Choosing operators to bound an observable: one C–C σ bond and two C–H σ bonds of isopentane with its C2–H10 bond stretched to 2.60 Å

Isopentane (C₅H₁₂, SMILES CCC(C)C, with its heavy atoms numbered from the left), with its C2–H10 bond stretched from 1.09 to 2.60 Å. Bond lengths in Å: C2–C3 1.53; C2–H9 1.09. We keep 6 electrons in 6 atom-centred combinations of RHF/6-31G orbitals, and freeze the other 36. They are 1 = sp(C2→C3), 2 = sp(C3→C2), 3 = sp(C2→H9), 4 = s(H9), 5 = p(C2→H10), 6 = s(H10).

Let a_p and b_p remove an up and a down electron from orbital p, and E_pq = a_p†a_q + b_p†b_q. Then H = Σ h_pq E_pq + ½ Σ (pq|rs) (E_pq E_rs − δ_qr E_ps) is defined by these rounded integrals, with h_pq = h_qp and (pq|rs) = (qp|rs) = (rs|pq). Any others are set to zero. That can drop small repulsion integrals, apart from their mean field, which we add to h. With that and the rounding, this H is only a model of the active space. Energies are in millihartree.
h11 = −2593, h22 = −2001, h33 = −2623, h44 = −1982, h55 = −2354, h66 = −1450, h12 = −458, h13 = −135, h14 = −74, h15 = −39, h16 = 3, h23 = −72, h24 = −36, h25 = 12, h26 = −1, h34 = −410, h35 = −35, h36 = 7, h45 = 15, h46 = −3, h56 = 4
(11|11) = 802, (11|22) = 488, (11|33) = 642, (11|44) = 368, (11|55) = 580, (11|66) = 208, (22|22) = 798, (22|33) = 363, (22|44) = 259, (22|55) = 351, (22|66) = 171, (33|33) = 815, (33|44) = 495, (33|55) = 588, (33|66) = 208, (44|44) = 819, (44|55) = 356, (44|66) = 170, (55|55) = 596, (55|66) = 243, (66|66) = 575
(12|12) = 13, (13|13) = 63, (14|14) = 6, (15|15) = 60, (23|23) = 5, (25|25) = 3, (34|34) = 13, (35|35) = 62, (45|45) = 6, (56|56) = 7
(11|12) = 20, (11|13) = 22, (11|14) = 25, (11|15) = 2, (11|23) = 3, (11|24) = −2, (11|26) = −2, (11|34) = −21, (11|35) = −23, (11|45) = 11, (11|46) = −2, (11|56) = −28, (22|12) = 12, (22|13) = 21, (22|14) = 15, (22|15) = −4, (22|23) = −24, (22|24) = −6, (22|25) = −19, (22|26) = −5, (22|34) = −6, (22|35) = −19, (22|45) = 3, (22|56) = −12, (33|12) = −6, (33|13) = 27, (33|14) = 7, (33|15) = −22, (33|23) = 20, (33|25) = 11, (33|34) = 3, (33|35) = 4, (33|36) = −2, (33|46) = −3, (33|56) = −29, (44|13) = 24, (44|14) = −24, (44|15) = −20, (44|23) = 12, (44|25) = 4, (44|34) = 24, (44|35) = −5, (44|45) = −27, (44|46) = −8, (44|56) = −9, (55|14) = 15, (55|15) = 18, (55|16) = −2, (55|23) = 11, (55|25) = 11, (55|34) = −12, (55|35) = 19, (55|36) = −2, (55|45) = 11, (55|56) = −20, (66|13) = −4, (66|14) = 3, (66|15) = 14, (66|16) = −2, (66|23) = 2, (66|25) = 5, (66|26) = 3, (66|35) = 14, (66|45) = 7, (66|46) = 2, (66|56) = −10
(12|13) = 4, (12|25) = −2, (12|35) = −4, (13|14) = −6, (13|15) = −10, (13|23) = −3, (13|25) = −4, (13|34) = 6, (13|35) = −9, (13|45) = −5, (13|56) = −2, (14|15) = 5, (14|34) = −3, (14|35) = −3, (14|45) = 2, (15|16) = −5, (15|23) = −2, (15|26) = 2, (15|34) = −4, (15|35) = 21, (15|36) = −3, (15|45) = 6, (15|56) = 2, (16|35) = −3, (23|25) = 2, (23|35) = 4, (25|35) = 5, (34|45) = −3, (34|56) = 2, (35|36) = −6, (35|45) = 2, (35|56) = 2

E₀ is the lowest energy of this finite-basis H for 6 electrons with total spin 0. ⟨H⟩ is linear in the moments γ_pq = ⟨E_pq⟩ and Γ(pq|rs) = ⟨E_pq E_rs⟩ − δ_qr γ_ps, the spin-free one- and two-electron reduced density matrices (RDMs). As H is real, we can take the state to be real, with γ_pq = γ_qp and Γ(pq|rs) = Γ(rs|pq) = Γ(qp|sr). Minimizing ⟨H⟩ over all values of the moments that meet a chosen set of necessary conditions is a semidefinite program, and gives a lower bound (the variational 2-RDM method, or bootstrap).

Our operators are the excitations E_pq, the triplet excitations M_pq = √6 b_p†a_q, the singlet pairs S_pq = b_q a_p + b_p a_q, the triplet pairs T_pq = √6 a_q a_p, the hole pairs S† and T†, and c_p = √2 a_p and c†. The square roots only clear fractions. Averaging a state over all directions of its spin leaves γ and Γ unchanged, so we always do so, for trial states too. Then γ and Γ determine the averages of our operators' products. Normal ordering gives
⟨E_pq†E_rs⟩ = δ_pr γ_qs + Γ(qp|rs)
⟨M_pq†M_rs⟩ = 3δ_pr γ_qs − Γ(qp|rs) − 2Γ(qs|rp)
⟨S_pq†S_rs⟩ = Γ(pr|qs) + Γ(ps|qr)
⟨T_pq†T_rs⟩ = Γ(pr|qs) − Γ(ps|qr)
For holes, add 2δ_pq w_rs + 2δ_rs w_pq − δ_ps w_rq − δ_rq w_ps to each Γ(pq|rs), where w = δ − γ.

The N-representability conditions that we impose are:
- Sum rules, two for the number of electrons and one for the total spin: Σ γ_pp = 6, Σ_r Γ(pq|rr) = 5γ_pq and Σ_r Γ(pr|rq) = −γ_pq.
- Box bounds: 0 ≤ γ_pp ≤ 2, 0 ≤ Γ(pp|qq) ≤ 4, and any other γ is within ±1 and Γ within ±2.
- ⟨A†A⟩ ≥ 0 for each single operator A above.
- The square O†O has ⟨O†O⟩ ≥ 0 for every real combination O of the operators in a chosen basis, so that their moment matrix ⟨A†B⟩ is positive semidefinite. It has a block for each type of operator, and the constant 1 counts as type E. Complete blocks give the P (S, T), Q (S†, T†) and G (E, M) conditions.

This H is small enough to diagonalize, so we do that first. To make a trial state, we take the main kets of the exact lowest state, and optimize and round their amplitudes. This trial state, which we don't normalize, gives an upper bound. In its kets, pq creates the singlet pair a_p†b_q† + a_q†b_p†, and pp creates a_p†b_p†.
ψ = 50|12 34 56⟩ + 48|12 33 56⟩ + 45|11 34 56⟩ + 43|22 34 56⟩ + 42|22 33 56⟩ + 39|12 44 56⟩ + 38|11 33 56⟩ + 35|11 44 56⟩ + 32|12 33 66⟩ + 29|11 33 66⟩ + 29|11 34 66⟩ + 29|12 34 66⟩ + 29|22 44 56⟩ + 24|22 33 66⟩ + 21|22 34 66⟩ + 20|11 44 66⟩ + 19|12 44 66⟩ + 16|12 34 55⟩ + 14|12 33 55⟩ + 14|22 34 55⟩ + 13|11 34 55⟩ + 13|22 33 55⟩ + 12|12 44 55⟩ + 12|22 44 66⟩ + 11|11 44 55⟩ + 10|11 33 55⟩ + 10|22 44 55⟩ − 7|11 26 34⟩ − 6|11 26 33⟩ − 6|12 33 46⟩ − 5|11 26 44⟩ − 5|11 33 46⟩ + 5|16 22 33⟩ + 5|16 22 34⟩ − 5|22 33 46⟩ + 4|11 36 44⟩ + 4|12 36 44⟩ + 4|16 22 44⟩ + 3|22 36 44⟩ + 2|11 35 46⟩ + 2|14 25 36⟩ + 2|15 26 33⟩ + 2|15 26 44⟩ + 2|16 23 45⟩ + 2|22 35 46⟩ − |11 25 34⟩
Its energy is U ≈ −9143.762, and its correlation energy, counted from the determinant of its most occupied natural orbitals, is 100. The orbitals hold 1.03, 0.98, 1.11, 0.90, 0.89 and 1.10 electrons, each rounded separately. By the gap we mean U minus the lower bound, and by a gain or loss a rise or fall of the lower bound. We also solve with complete blocks beforehand, and use that bound and E₀ to judge our progress and decide when to stop.

We want to bound X = γ55 in the lowest state with this number and spin. It is the number of electrons in orbital 5, and is 0.89 in ψ. That lowest state has ⟨H⟩ ≤ U, so we add that to the conditions, and find the least and the greatest X that they allow. We start from 73 operators, add 17 by a greedy search for the energy's bound, and drop 26 that add little to it. That gives this basis:
Block E: all but E16, E25, E26, E36, E45, E46 and E66
Block M: M11, M12, M14, M21, M22, M23, M31, M33, M34, M42, M43, M44, M55, M56, M65
Block S: S11, S12, S13, S14, S22, S23, S24, S34, S44
Block S†: S11†, S12†, S13†, S14†, S22†, S23†, S33†, S34†, S44†, S55†

We first find the interval that complete blocks allow, so that we can stop if ours gets nearly as narrow. At each step we look for single operators or groups of up to three that would rule out the solution at either end, and shortlist them by cheap estimates that use ψ. We try each candidate by solving for both ends again, and keep the one that narrows the interval most per operator. Those that we show or work through are picked afterwards: the winner, the best for each end and for the energy, and a sample that favours the better ones. We give each with the lowest eigenvalue that its block would have at each end's solution, and with what it would gain for the energy's own lower bound. The ends are rounded outwards, and their rises and falls follow from the rounded ends. Choices are made before rounding, and ties or very near ties are broken arbitrarily. Gains, losses and computed bounds follow from the rounded gaps, so a very small gain or loss shows as zero. Moments, matrix entries, weights and other diagnostics are each rounded from unrounded values, so they can disagree in the last digits, or show as zero when small. Numbers are computed in floating point unless they are called proved. Proved bounds are also rounded outwards, and the proof rounds U up. By the minimizer we mean the optimal moments, taken near their analytic centre if they aren't unique.

Step 1. Now 0.492 ≤ X ≤ 1.220, and the gap is 47.3. We try 29 candidates, and show 7.
The solution with the least X has Γ(45|56) = −0.38 (0.00 in ψ; coefficient 0 in ⟨H⟩) and Γ(55|66) = 0.47 (0.81 in ψ). For A = T56, B = T45 and C = T36,
⟨A†A⟩ = Γ(55|66) − Γ(56|65) = 0.04
⟨A†B⟩ = Γ(45|56) − Γ(46|55) = −0.52, ⟨B†B⟩ = Γ(44|55) − Γ(45|54) = 0.66
⟨A†C⟩ = Γ(35|66) − Γ(36|65) = 0.37, ⟨B†C⟩ = Γ(34|65) − Γ(35|64) = 1.09, ⟨C†C⟩ = Γ(33|66) − Γ(36|63) = 2.52
So O = A + 0.8B − 0.4C has ⟨O†O⟩ = −1.0, against 0.35 in ψ.
add | eigenvalue at the least X | at the greatest | rise of the least X | fall of the greatest | gain for the energy
E25 | −0.36 | −0.41 | 0.042 | 0.041 | 7.8
E45 | −0.47 | −0.45 | 0.050 | 0.041 | 9.1
E46 | −0.26 | −0.41 | 0.036 | 0.034 | 7.3
M15, M61, M63 | −0.49 | −1.5 | 0.024 | 0.031 | 6.3
M16, M26 | −0.70 | −1.4 | 0.004 | 0.012 | 1.2
M62 | −0.38 | −0.82 | 0.003 | 0.006 | 0.7
T36, T45, T56 | −0.53 | −0.41 | 0.013 | 0.007 | 1.8
We keep E45, which moves an electron from p(C2→H10) to s(H9).

Step 2. Now 0.542 ≤ X ≤ 1.179, and the gap is 38.2. We try 30 candidates, and show 7.
The solution with the greatest X has Γ(15|52) = −0.59 (−0.44 in ψ; coefficient 0 in ⟨H⟩) and Γ(23|52) = 0.10 (−0.02 in ψ; coefficient 4 in ⟨H⟩, counting every term with this moment). For A = E25, B = E23, C = E24 and D = E15,
⟨A†A⟩ = γ55 + Γ(25|52) = 0.61
⟨A†B⟩ = γ35 + Γ(23|52) = 0.16, ⟨B†B⟩ = γ33 + Γ(23|32) = 0.51
⟨A†C⟩ = γ45 + Γ(24|52) = −0.15, ⟨B†C⟩ = γ34 + Γ(23|42) = 0.48, ⟨C†C⟩ = γ44 + Γ(24|42) = 0.46
⟨A†D⟩ = Γ(15|52) = −0.59, ⟨B†D⟩ = Γ(15|32) = 0.03, ⟨C†D⟩ = Γ(15|42) = 0.04, ⟨D†D⟩ = γ55 + Γ(15|51) = 0.58
So O = A − 0.9B + 0.9C + 0.8D has ⟨O†O⟩ = −0.50, against 0.047 in ψ.
add | at the least | at the greatest | rise | fall | energy
E25 | −0.36 | −0.39 | 0.048 | 0.045 | 7.6
E36, E46 | −0.45 | −0.83 | 0.049 | 0.041 | 9.2
M36 | −0.15 | −0.39 | 0.006 | 0.005 | 1.0
M36, M46 | −0.76 | −1.0 | 0.012 | 0.018 | 3.6
S15 | −0.15 | −0.073 | 0.009 | 0.005 | 1.1
S26† | −0.32 | −0.26 | 0.004 | 0.005 | 1.0
T34, T56 | −0.20 | −0.58 | 0.005 | 0.012 | 2.8
We keep E25, which moves an electron from p(C2→H10) to sp(C3→C2).

Step 3. Now 0.590 ≤ X ≤ 1.134, and the gap is 30.6. We try 26 candidates, and show 7.
The solution with the greatest X has Γ(36|45) = −0.40 (0.00 in ψ; coefficient 0 in ⟨H⟩) and Γ(35|36) = 0.36 (0.00 in ψ; coefficient −12 in ⟨H⟩). For A = E53, B = E54 and C = E36,
⟨A†A⟩ = γ33 + Γ(35|53) = 0.43
⟨A†B⟩ = γ34 + Γ(35|54) = 0.42, ⟨B†B⟩ = γ44 + Γ(45|54) = 0.45
⟨A†C⟩ = Γ(35|36) = 0.36, ⟨B†C⟩ = Γ(36|45) = −0.40, ⟨C†C⟩ = γ66 + Γ(36|63) = 0.47
So O = A − B − 0.9C has ⟨O†O⟩ = −0.95, against 0.45 in ψ.
add | at the least | at the greatest | rise | fall | energy
E16 | −0.20 | −0.43 | 0.016 | 0.014 | 3.4
E36 | −0.25 | −0.54 | 0.022 | 0.026 | 5.4
M61, M62 | −0.71 | −1.0 | 0.006 | 0.006 | 1.3
M62 | −0.20 | −0.38 | 0.003 | 0.003 | 0.7
M63 | −0.10 | −0.26 | 0.004 | 0.004 | 0.8
S55 | −0.20 | −0.062 | 0.021 | 0.008 | 3.9
S45† | −0.012 | −0.037 | 0.003 | 0.003 | 0.6
We keep E36, which moves an electron from s(H10) to sp(C2→H9).

Step 4. Now 0.612 ≤ X ≤ 1.108, and the gap is 25.16. We try 29 candidates, and show 8.
The solution with the greatest X has Γ(15|16) = 0.30 (0.00 in ψ; coefficient −10 in ⟨H⟩) and Γ(16|25) = −0.33 (0.00 in ψ; coefficient 0 in ⟨H⟩). For A = E51, B = E52 and C = E16,
⟨A†A⟩ = γ11 + Γ(15|51) = 0.40
⟨A†B⟩ = γ12 + Γ(15|52) = 0.42, ⟨B†B⟩ = γ22 + Γ(25|52) = 0.49
⟨A†C⟩ = Γ(15|16) = 0.30, ⟨B†C⟩ = Γ(16|25) = −0.33, ⟨C†C⟩ = γ66 + Γ(16|61) = 0.51
So O = A − 0.9B − 0.8C has ⟨O†O⟩ = −0.59, against 0.39 in ψ.
add | at the least | at the greatest | rise | fall | energy
E16 | −0.21 | −0.44 | 0.016 | 0.021 | 3.73
E16, E26 | −0.31 | −0.68 | 0.024 | 0.026 | 4.65
E46 | −0.23 | −0.16 | 0.014 | 0.010 | 1.98
M16 | −0.033 | −0.23 | 0.002 | 0.002 | 0.14
M16, M26 | −0.17 | −0.80 | 0.005 | 0.009 | 0.89
M46 | −0.18 | −0.084 | 0.005 | 0.005 | 0.64
S56 | −0.088 | −0.35 | 0.003 | 0.008 | 1.52
S46† | −0.047 | −0.0078 | 0.001 | 0.000 | 0.05
We keep E16, which moves an electron from s(H10) to sp(C2→C3).

Step 5. Now 0.628 ≤ X ≤ 1.087, and the gap is 21.43. We try 26 candidates, and show 7.
The solution with the least X has Γ(36|64) = −0.67 (−0.54 in ψ; coefficient 0 in ⟨H⟩) and Γ(44|46) = 0.10 (−0.01 in ψ; coefficient −16 in ⟨H⟩). For A = E36, B = E44, C = E46 and D = E43,
⟨A†A⟩ = γ66 + Γ(36|63) = 0.61
⟨A†B⟩ = Γ(36|44) = 0.02, ⟨B†B⟩ = γ44 + Γ(44|44) = 1.14
⟨A†C⟩ = Γ(36|64) = −0.67, ⟨B†C⟩ = γ46 + Γ(44|46) = 0.10, ⟨C†C⟩ = γ66 + Γ(46|64) = 0.78
⟨A†D⟩ = Γ(34|36) = −0.02, ⟨B†D⟩ = γ34 + Γ(34|44) = 1.36, ⟨C†D⟩ = γ36 + Γ(34|46) = −0.10, ⟨D†D⟩ = γ33 + Γ(34|43) = 1.72
So O = A − B + C + 0.8D has ⟨O†O⟩ = −0.32, against 0.084 in ψ.
add | at the least | at the greatest | rise | fall | energy
E46 | −0.20 | −0.14 | 0.014 | 0.008 | 1.82
M45 | −0.043 | −0.030 | 0.006 | 0.003 | 0.68
M46 | −0.16 | −0.069 | 0.005 | 0.004 | 0.58
S25 | −0.0095 | −0.015 | 0.002 | 0.003 | 0.36
S26† | −0.030 | −0.0033 | 0.002 | 0.000 | 0.16
T12, T15 | −0.010 | −0.020 | 0.002 | 0.005 | 0.38
T34, T35 | 0.0047 | −0.016 | 0.000 | 0.004 | 0.07
We keep E46, which moves an electron from s(H10) to s(H9).

Step 6. Now 0.642 ≤ X ≤ 1.079, and the gap is 19.61. We try 29 candidates, and show 6.
The solution with the least X has γ55 = 0.64 (0.89 in ψ) and Γ(12|66) = 1.32 (1.08 in ψ; coefficient 0 in ⟨H⟩). For A = M65, B = M16, C = M26 and D = M55,
⟨A†A⟩ = 3γ55 − 2Γ(55|66) − Γ(56|65) = 0.088
⟨A†B⟩ = −3Γ(16|56) = 0.041, ⟨B†B⟩ = 3γ66 − 2Γ(11|66) − Γ(16|61) = 1.84
⟨A†C⟩ = −3Γ(26|56) = −0.130, ⟨B†C⟩ = −2Γ(12|66) − Γ(16|62) = −1.97, ⟨C†C⟩ = 3γ66 − 2Γ(22|66) − Γ(26|62) = 2.18
⟨A†D⟩ = −3Γ(55|56) = −0.38, ⟨B†D⟩ = −2Γ(15|56) − Γ(16|55) = −0.04, ⟨C†D⟩ = −2Γ(25|56) − Γ(26|55) = −0.07, ⟨D†D⟩ = 3γ55 − 3Γ(55|55) = 1.79
So O = A + 0.6B + 0.6C + 0.2D has ⟨O†O⟩ = −0.10, against 0.054 in ψ.
add | at the least | at the greatest | rise | fall | energy
M16, M26 | −0.087 | −0.11 | 0.005 | 0.005 | 0.52
S55 | −0.10 | −0.051 | 0.009 | 0.006 | 1.35
M25 | −0.029 | −0.043 | 0.008 | 0.007 | 1.09
S33 | −0.011 | −0.018 | 0.002 | 0.004 | 0.48
S25† | −0.0081 | −0.018 | 0.002 | 0.002 | 0.37
T34, T45 | −0.0071 | −0.016 | 0.001 | 0.005 | 0.61
We keep S55, which takes a singlet pair from p(C2→H10).

Step 7. Now 0.651 ≤ X ≤ 1.073, and the gap is 18.26. We try 29 candidates, and show 7.
The solution with the greatest X has γ11 = 1.001 (1.031 in ψ) and Γ(12|21) = 0.602 (0.570 in ψ; coefficient 13 in ⟨H⟩). For A = M21, B = M22 and C = M25,
⟨A†A⟩ = 3γ11 − 2Γ(11|22) − Γ(12|21) = 1.189
⟨A†B⟩ = 3γ12 − 3Γ(12|22) = 1.4671, ⟨B†B⟩ = 3γ22 − 3Γ(22|22) = 1.836
⟨A†C⟩ = 3γ15 − Γ(12|25) − 2Γ(15|22) = 0.113, ⟨B†C⟩ = 3γ25 − 3Γ(22|25) = −0.117, ⟨C†C⟩ = 3γ55 − 2Γ(22|55) − Γ(25|52) = 1.56
So O = A − 0.8B − 0.1C has ⟨O†O⟩ = −0.0090, against 0.021 in ψ.
add | at the least | at the greatest | rise | fall | energy
M15 | −0.021 | −0.026 | 0.005 | 0.005 | 0.71
M24 | −0.036 | −0.024 | 0.004 | 0.001 | 0.41
M25 | −0.029 | −0.044 | 0.007 | 0.007 | 0.89
M36, M46 | −0.079 | −0.060 | 0.003 | 0.003 | 0.30
M45 | −0.019 | −0.022 | 0.003 | 0.004 | 0.54
S25 | −0.011 | −0.014 | 0.002 | 0.002 | 0.30
S66† | −0.11 | −0.17 | 0.008 | 0.001 | 0.14
We keep M25, which moves an electron from p(C2→H10) to sp(C3→C2) and flips its spin.

Step 8. Now 0.658 ≤ X ≤ 1.066, and the gap is 17.37. We try 29 candidates, and show 10.
The solution with the greatest X has Γ(16|16) = 0.092 (0.00 in ψ; coefficient 0 in ⟨H⟩), Γ(66|66) = 0.10 (0.28 in ψ), Γ(11|11) = 0.406 (0.45 in ψ), Γ(12|12) = 0.388, Γ(22|22) = 0.384 and Γ(26|26) = 0. For O = S11 − 0.9 S22 − 0.7 S66,
⟨O†O⟩ = 2Γ(11|11) + 1.62Γ(22|22) + 0.98Γ(66|66) − 3.6Γ(12|12) − 2.8Γ(16|16) + 2.52Γ(26|26) = 0.812 + 0.622 + 0.098 − 1.397 − 0.258 + 0.000 = −0.123, against 0.34 in ψ.
add | at the least | at the greatest | rise | fall | energy
E26 | −0.075 | −0.10 | 0.002 | 0.002 | 0.29
M26 | −0.025 | −0.059 | 0.000 | 0.001 | 0.11
M45 | −0.019 | −0.027 | 0.003 | 0.003 | 0.51
S33 | −0.017 | −0.022 | 0.003 | 0.004 | 0.61
S56 | −0.012 | −0.029 | 0.001 | 0.001 | 0.22
S66 | −0.019 | −0.10 | 0.000 | 0.000 | 0.02
S24† | −0.018 | −0.0028 | 0.002 | 0.000 | 0.13
S45† | −0.010 | −0.020 | 0.003 | 0.002 | 0.40
S66† | −0.14 | −0.16 | 0.007 | 0.000 | 0.12
T34, T45 | −0.0083 | −0.016 | 0.001 | 0.005 | 0.72
We keep S33, which takes a singlet pair from sp(C2→H9).

Step 9. Now 0.661 ≤ X ≤ 1.062, and the gap is 16.76. We try 28 candidates, and show 7.
The solution with the greatest X has Γ(34|43) = 0.602 (0.573 in ψ; coefficient 13 in ⟨H⟩), Γ(33|44) = 0.602, Γ(33|45) = −0.10, Γ(33|55) = 1.12, Γ(34|53) = 0.08 and Γ(35|53) = −0.61. For O = T34 + 0.1 T35,
⟨O†O⟩ = [Γ(33|44) − Γ(34|43)] + 0.01[Γ(33|55) − Γ(35|53)] + 0.2[Γ(33|45) − Γ(34|53)] = 0.0000 + 0.0173 − 0.0360 = −0.0187, against 0.0040 in ψ.
add | at the least | at the greatest | rise | fall | energy
M15 | −0.042 | −0.033 | 0.001 | 0.001 | 0.15
M16, M26 | −0.094 | −0.18 | 0.001 | 0.002 | 0.18
S15 | −0.010 | −0.0048 | 0.003 | 0.001 | 0.35
S45 | −0.0087 | −0.010 | 0.001 | 0.002 | 0.28
S45† | −0.010 | −0.020 | 0.003 | 0.002 | 0.41
S66† | −0.15 | −0.23 | 0.007 | 0.000 | 0.06
T34, T35 | −0.011 | −0.018 | 0.002 | 0.007 | 0.87
We keep S66†, which puts a singlet pair into s(H10).

Step 10. Now 0.668 ≤ X ≤ 1.062, and the gap is 16.70. We try 27 candidates, and show 10.
The solution with the greatest X has Γ(34|43) = 0.602 (0.573 in ψ; coefficient 13 in ⟨H⟩), Γ(33|44) = 0.602, Γ(33|45) = −0.10, Γ(33|55) = 1.12, Γ(34|53) = 0.08 and Γ(35|53) = −0.61. For O = T34 + 0.1 T35,
⟨O†O⟩ = [Γ(33|44) − Γ(34|43)] + 0.01[Γ(33|55) − Γ(35|53)] + 0.2[Γ(33|45) − Γ(34|53)] = 0.0000 + 0.0173 − 0.0360 = −0.0187, against 0.0040 in ψ.
add | at the least | at the greatest | rise | fall | energy
E26 | −0.069 | −0.074 | 0.004 | 0.003 | 0.41
M13 | −0.024 | −0.038 | 0.000 | 0.002 | 0.21
M15 | −0.012 | −0.041 | 0.001 | 0.001 | 0.15
S35, S45 | −0.028 | −0.030 | 0.002 | 0.005 | 0.63
S45 | −0.0060 | −0.011 | 0.000 | 0.002 | 0.27
S24† | −0.019 | −0.0085 | 0.002 | 0.001 | 0.16
S25† | −0.0070 | −0.019 | 0.001 | 0.002 | 0.30
S56† | −0.019 | −0.059 | 0.004 | 0.001 | 0.71
T34, T35 | −0.0080 | −0.019 | 0.001 | 0.008 | 0.84
T46†, T56† | 0.017 | −0.018 | 0.000 | 0.002 | 0.00
We keep E26, which moves an electron from s(H10) to sp(C3→C2).

Step 11. Now 0.672 ≤ X ≤ 1.059, and the gap is 16.29. We try 27 candidates, and show 9.
The solution with the greatest X has Γ(56|66) = 0.29 (0.47 in ψ; coefficient −20 in ⟨H⟩) and Γ(66|66) = 0.10 (0.28 in ψ). For A = S66†, B = S13†, C = S23† and D = S56†,
⟨A†A⟩ = 4 − 4γ66 + 2Γ(66|66) = 0.387
⟨A†B⟩ = 2Γ(16|36) = −0.047, ⟨B†B⟩ = 2 − γ11 − γ33 + Γ(11|33) + Γ(13|31) = 0.42
⟨A†C⟩ = 2Γ(26|36) = −0.042, ⟨B†C⟩ = −γ12 + Γ(12|33) + Γ(13|32) = −0.445, ⟨C†C⟩ = 2 − γ22 − γ33 + Γ(22|33) + Γ(23|32) = 0.51
⟨A†D⟩ = −2γ56 + 2Γ(56|66) = −0.801, ⟨B†D⟩ = Γ(15|36) + Γ(16|35) = 0.020, ⟨C†D⟩ = Γ(25|36) + Γ(26|35) = 0.006, ⟨D†D⟩ = 2 − γ55 − γ66 + Γ(55|66) + Γ(56|65) = 1.67
So O = A + 0.7B + 0.7C + 0.5D has ⟨O†O⟩ = −0.083, against 0.070 in ψ.
add | at the least | at the greatest | rise | fall | energy
M36 | −0.017 | −0.024 | 0.002 | 0.003 | 0.20
M45 | −0.020 | −0.030 | 0.003 | 0.004 | 0.60
S25 | −0.0068 | −0.0085 | 0.001 | 0.002 | 0.28
S35 | −0.0063 | −0.0074 | 0.001 | 0.003 | 0.35
S45 | −0.0081 | −0.012 | 0.001 | 0.003 | 0.39
S35† | −0.012 | −0.025 | 0.002 | 0.002 | 0.29
S45† | −0.011 | −0.026 | 0.003 | 0.003 | 0.47
S56† | −0.023 | −0.062 | 0.006 | 0.002 | 1.05
T34, T35 | −0.0080 | −0.019 | 0.001 | 0.009 | 1.01
We keep S56†, which puts a singlet pair into p(C2→H10) and s(H10).

Step 12. Now 0.678 ≤ X ≤ 1.057, and the gap is 15.24. We try 26 candidates, and show 8.
The solution with the greatest X has γ66 = 0.95 (1.10 in ψ). For A = M56, B = M55 and C = M45,
⟨A†A⟩ = 3γ66 − 2Γ(55|66) − Γ(56|65) = 0.3110
⟨A†B⟩ = 3γ56 − 3Γ(55|56) = 0.870, ⟨B†B⟩ = 3γ55 − 3Γ(55|55) = 2.509
⟨A†C⟩ = −3Γ(45|65) = 0.172, ⟨B†C⟩ = −3Γ(45|55) = 0.02, ⟨C†C⟩ = 3γ55 − 2Γ(44|55) − Γ(45|54) = 1.64
So O = A − 0.35B − 0.1C has ⟨O†O⟩ = −0.0072, against 0.19 in ψ.
add | at the least | at the greatest | rise | fall | energy
M13 | −0.031 | −0.015 | 0.002 | 0.000 | 0.22
M36 | −0.014 | −0.026 | 0.002 | 0.003 | 0.14
M36, M46 | −0.060 | −0.075 | 0.003 | 0.003 | 0.27
M45 | −0.016 | −0.034 | 0.004 | 0.004 | 0.50
S15 | −0.0091 | −0.0047 | 0.003 | 0.002 | 0.33
S35 | −0.0060 | −0.0069 | 0.002 | 0.002 | 0.29
S35† | −0.020 | −0.033 | 0.004 | 0.004 | 0.42
T34, T35 | −0.0072 | −0.019 | 0.002 | 0.008 | 0.71
We keep M45, which moves an electron from p(C2→H10) to s(H9) and flips its spin.

Step 13. Now 0.682 ≤ X ≤ 1.053, and the gap is 14.74. We try 24 candidates, and show 8.
The solution with the greatest X has Γ(34|43) = 0.597 (0.573 in ψ; coefficient 13 in ⟨H⟩), Γ(33|44) = 0.597, Γ(33|45) = −0.089, Γ(33|55) = 1.11, Γ(34|53) = 0.061 and Γ(35|53) = −0.62. For O = T34 + 0.1 T35,
⟨O†O⟩ = [Γ(33|44) − Γ(34|43)] + 0.01[Γ(33|55) − Γ(35|53)] + 0.2[Γ(33|45) − Γ(34|53)] = 0.0000 + 0.0173 − 0.0300 = −0.0127, against 0.0040 in ψ.
add | at the least | at the greatest | rise | fall | energy
M13 | −0.033 | −0.023 | 0.001 | 0.001 | 0.18
M36, M46 | −0.044 | −0.054 | 0.000 | 0.002 | 0.06
M41 | −0.041 | −0.022 | 0.002 | 0.001 | 0.21
S56 | −0.015 | −0.016 | 0.002 | 0.002 | 0.34
S45† | −0.015 | −0.029 | 0.003 | 0.003 | 0.42
S15† | −0.017 | −0.029 | 0.003 | 0.003 | 0.47
T34, T35 | −0.0026 | −0.013 | 0.000 | 0.005 | 0.38
T34, T45 | −0.00066 | −0.010 | 0.000 | 0.004 | 0.18
We keep S45†, which puts a singlet pair into s(H9) and p(C2→H10).

Step 14. Now 0.685 ≤ X ≤ 1.050, and the gap is 14.32. We try 25 candidates, and show 6.
The solution with the greatest X has γ55 = 1.05 (0.89 in ψ). For A = S55†, B = S56†, C = S15† and D = S45†,
⟨A†A⟩ = 4 − 4γ55 + 2Γ(55|55) = 0.225
⟨A†B⟩ = −2γ56 + 2Γ(55|56) = −0.593, ⟨B†B⟩ = 2 − γ55 − γ66 + Γ(55|66) + Γ(56|65) = 1.68
⟨A†C⟩ = −2γ15 + 2Γ(15|55) = −0.100, ⟨B†C⟩ = −γ16 + Γ(15|56) + Γ(16|55) = 0.013, ⟨C†C⟩ = 2 − γ11 − γ55 + Γ(11|55) + Γ(15|51) = 0.40
⟨A†D⟩ = −2γ45 + 2Γ(45|55) = 0.086, ⟨B†D⟩ = −γ46 + Γ(45|56) + Γ(46|55) = 0.00, ⟨C†D⟩ = −γ14 + Γ(14|55) + Γ(15|54) = 0.00, ⟨D†D⟩ = 2 − γ44 − γ55 + Γ(44|55) + Γ(45|54) = 0.59
So O = A + 0.35B + 0.2C − 0.1D has ⟨O†O⟩ = −0.018, against 0.11 in ψ.
add | at the least | at the greatest | rise | fall | energy
S25 | −0.0052 | −0.0086 | 0.001 | 0.002 | 0.32
S56 | −0.013 | −0.015 | 0.002 | 0.002 | 0.29
S15† | −0.018 | −0.031 | 0.004 | 0.004 | 0.64
S24† | −0.011 | −0.0033 | 0.001 | 0.000 | 0.11
S25† | −0.018 | −0.030 | 0.004 | 0.004 | 0.61
S26† | −0.0077 | −0.0083 | 0.001 | 0.001 | 0.10
We keep S15†, which puts a singlet pair into sp(C2→C3) and p(C2→H10).

Step 15. Now 0.689 ≤ X ≤ 1.046, and the gap is 13.68. We try 25 candidates, and show 7.
The solution with the greatest X has Γ(34|43) = 0.598 (0.573 in ψ; coefficient 13 in ⟨H⟩), Γ(33|44) = 0.598, Γ(34|45) = −0.054, Γ(35|44) = 0.068, Γ(44|55) = 0.97 and Γ(45|54) = −0.42. For O = T34 + 0.1 T45,
⟨O†O⟩ = [Γ(33|44) − Γ(34|43)] + 0.01[Γ(44|55) − Γ(45|54)] + 0.2[Γ(34|45) − Γ(35|44)] = 0.0000 + 0.0139 − 0.0244 = −0.0105, against 0.0033 in ψ.
add | at the least | at the greatest | rise | fall | energy
S15 | −0.0093 | −0.0061 | 0.002 | 0.002 | 0.27
S56 | −0.016 | −0.017 | 0.002 | 0.002 | 0.31
S25†, S36†, S46† | −0.038 | −0.070 | 0.003 | 0.003 | 0.32
S35† | −0.016 | −0.032 | 0.001 | 0.003 | 0.17
S46† | −0.0057 | −0.0089 | 0.000 | 0.001 | 0.01
T34, T35 | −0.0026 | −0.010 | 0.000 | 0.004 | 0.25
T34, T45 | −0.0030 | −0.010 | 0.001 | 0.004 | 0.23
We keep S15, which takes a singlet pair from sp(C2→C3) and p(C2→H10).

Step 16. Now 0.691 ≤ X ≤ 1.044, and the gap is 13.41. We try 24 candidates, and show 8.
The solution with the greatest X has Γ(12|55) = 1.01 (0.87 in ψ; coefficient 0 in ⟨H⟩) and Γ(15|51) = −0.58 (−0.48 in ψ; coefficient 60 in ⟨H⟩). For A = S22, B = S12, C = S15 and D = S25,
⟨A†A⟩ = 2Γ(22|22) = 0.782
⟨A†B⟩ = 2Γ(12|22) = 0.962, ⟨B†B⟩ = Γ(11|22) + Γ(12|21) = 1.191
⟨A†C⟩ = 2Γ(12|52) = −0.024, ⟨B†C⟩ = Γ(11|25) + Γ(12|51) = −0.006, ⟨C†C⟩ = Γ(11|55) + Γ(15|51) = 0.451
⟨A†D⟩ = 2Γ(22|25) = −0.033, ⟨B†D⟩ = Γ(12|25) + Γ(15|22) = 0.024, ⟨C†D⟩ = Γ(12|55) + Γ(15|52) = 0.502, ⟨D†D⟩ = Γ(22|55) + Γ(25|52) = 0.584
So O = A − 0.8B − 0.7C + 0.7D has ⟨O†O⟩ = −0.026, against 0.012 in ψ.
add | at the least | at the greatest | rise | fall | energy
M16, M26, M35 | −0.040 | −0.080 | 0.003 | 0.002 | 0.27
M24 | −0.020 | −0.020 | 0.001 | 0.001 | 0.08
M41 | −0.036 | −0.022 | 0.002 | 0.001 | 0.16
S25 | −0.010 | −0.018 | 0.001 | 0.002 | 0.22
S56 | −0.014 | −0.016 | 0.002 | 0.002 | 0.30
S66 | −0.0084 | −0.014 | 0.001 | 0.000 | 0.05
S25† | −0.011 | −0.023 | 0.001 | 0.002 | 0.14
S35† | −0.014 | −0.033 | 0.001 | 0.003 | 0.13
We keep S56, which takes a singlet pair from p(C2→H10) and s(H10).

Step 17. Now 0.693 ≤ X ≤ 1.042, and the gap is 13.11. We try 25 candidates, and show 9.
The solution with the greatest X has γ55 = 1.04 (0.89 in ψ). For A = S35†, B = S55†, C = S45† and D = S56†,
⟨A†A⟩ = 2 − γ33 − γ55 + Γ(33|55) + Γ(35|53) = 0.359
⟨A†B⟩ = −2γ35 + 2Γ(35|55) = −0.087, ⟨B†B⟩ = 4 − 4γ55 + 2Γ(55|55) = 0.249
⟨A†C⟩ = −γ34 + Γ(34|55) + Γ(35|54) = −0.459, ⟨B†C⟩ = −2γ45 + 2Γ(45|55) = 0.077, ⟨C†C⟩ = 2 − γ44 − γ55 + Γ(44|55) + Γ(45|54) = 0.594
⟨A†D⟩ = −γ36 + Γ(35|56) + Γ(36|55) = −0.006, ⟨B†D⟩ = −2γ56 + 2Γ(55|56) = −0.608, ⟨C†D⟩ = −γ46 + Γ(45|56) + Γ(46|55) = 0.003, ⟨D†D⟩ = 2 − γ55 − γ66 + Γ(55|66) + Γ(56|65) = 1.68
So O = A + 0.9B + 0.6C + 0.3D has ⟨O†O⟩ = −0.029, against 0.13 in ψ.
add | at the least | at the greatest | rise | fall | energy
M13 | −0.036 | −0.027 | 0.002 | 0.000 | 0.20
M16 | −0.0043 | −0.0086 | 0.001 | 0.000 | 0.05
M26 | −0.0093 | −0.016 | 0.001 | 0.000 | 0.03
M32 | −0.021 | −0.034 | 0.001 | 0.001 | 0.15
M61 | −0.0052 | −0.0016 | 0.001 | 0.000 | 0.05
S25 | −0.010 | −0.017 | 0.001 | 0.002 | 0.21
S35 | −0.0057 | −0.0049 | 0.002 | 0.001 | 0.21
S35† | −0.015 | −0.034 | 0.002 | 0.003 | 0.16
T12, T34, T45 | −0.0051 | −0.013 | 0.002 | 0.005 | 0.42
We keep S35†, which puts a singlet pair into sp(C2→H9) and p(C2→H10).

Step 18. Now 0.695 ≤ X ≤ 1.039, and the gap is 12.95. We try 24 candidates, and show 6.
add | at the least | at the greatest | rise | fall | energy
M26 | −0.0077 | −0.010 | 0.000 | 0.000 | 0.03
M32 | −0.021 | −0.043 | 0.001 | 0.001 | 0.17
M41 | −0.037 | −0.025 | 0.002 | 0.000 | 0.19
S35, S45 | −0.011 | −0.010 | 0.001 | 0.002 | 0.32
S24† | −0.011 | −0.013 | 0.001 | 0.000 | 0.16
S25† | −0.015 | −0.028 | 0.002 | 0.002 | 0.24
We keep S25†, which puts a singlet pair into sp(C3→C2) and p(C2→H10).

Step 19. Now 0.697 ≤ X ≤ 1.037, and the gap is 12.71. We try 25 candidates, and show 7.
add | at the least | at the greatest | rise | fall | energy
M13 | −0.033 | −0.036 | 0.002 | 0.001 | 0.25
M13, M24, M32 | −0.051 | −0.065 | 0.004 | 0.002 | 0.52
M13, M32, M41 | −0.061 | −0.072 | 0.004 | 0.002 | 0.53
M51 | −0.0034 | −0.0030 | 0.000 | 0.000 | 0.08
S35, S45 | −0.011 | −0.0088 | 0.001 | 0.001 | 0.27
T34, T45 | −0.0033 | −0.0073 | 0.000 | 0.002 | 0.20
T16†, T36†, T56† | −0.0085 | −0.015 | 0.001 | 0.004 | 0.44
We keep M13, which moves an electron from sp(C2→H9) to sp(C2→C3) and flips its spin.

We have added 19 operators. We stop here to keep the program small. A greedy search for the energy's bound, in which we allow larger groups, would have added E16, E25, E26, E36, E45, E46, M25, M35, M45, S33, S55, S56, S15†, S45†, S56†, T12, T15, T34 and T35 instead.
basis | least X | greatest X | energy's gap
chosen for X | 0.69 | 1.04 | 12.46
chosen for the energy | 0.68 | 1.04 | 12.39
complete | 0.72 | 1.02 | 9.48

For a proof, we bound H + fX from below with our basis, where 1/|f| is about the multiplier of the energy condition at each end. The certificates, rounded to rational numbers and verified in exact arithmetic, prove that in every state with this number and spin:
⟨H⟩ + 120X ≥ −9059.9, so ⟨H⟩ ≤ −9143.7 gives X ≥ 0.69.
⟨H⟩ − 170X ≥ −9319.9, so ⟨H⟩ ≤ −9143.7 gives X ≤ 1.04.
So we have proved 0.69 ≤ X ≤ 1.04 in the lowest state of this H with this number and spin. The exact state from our earlier diagonalization has X ≈ 0.88.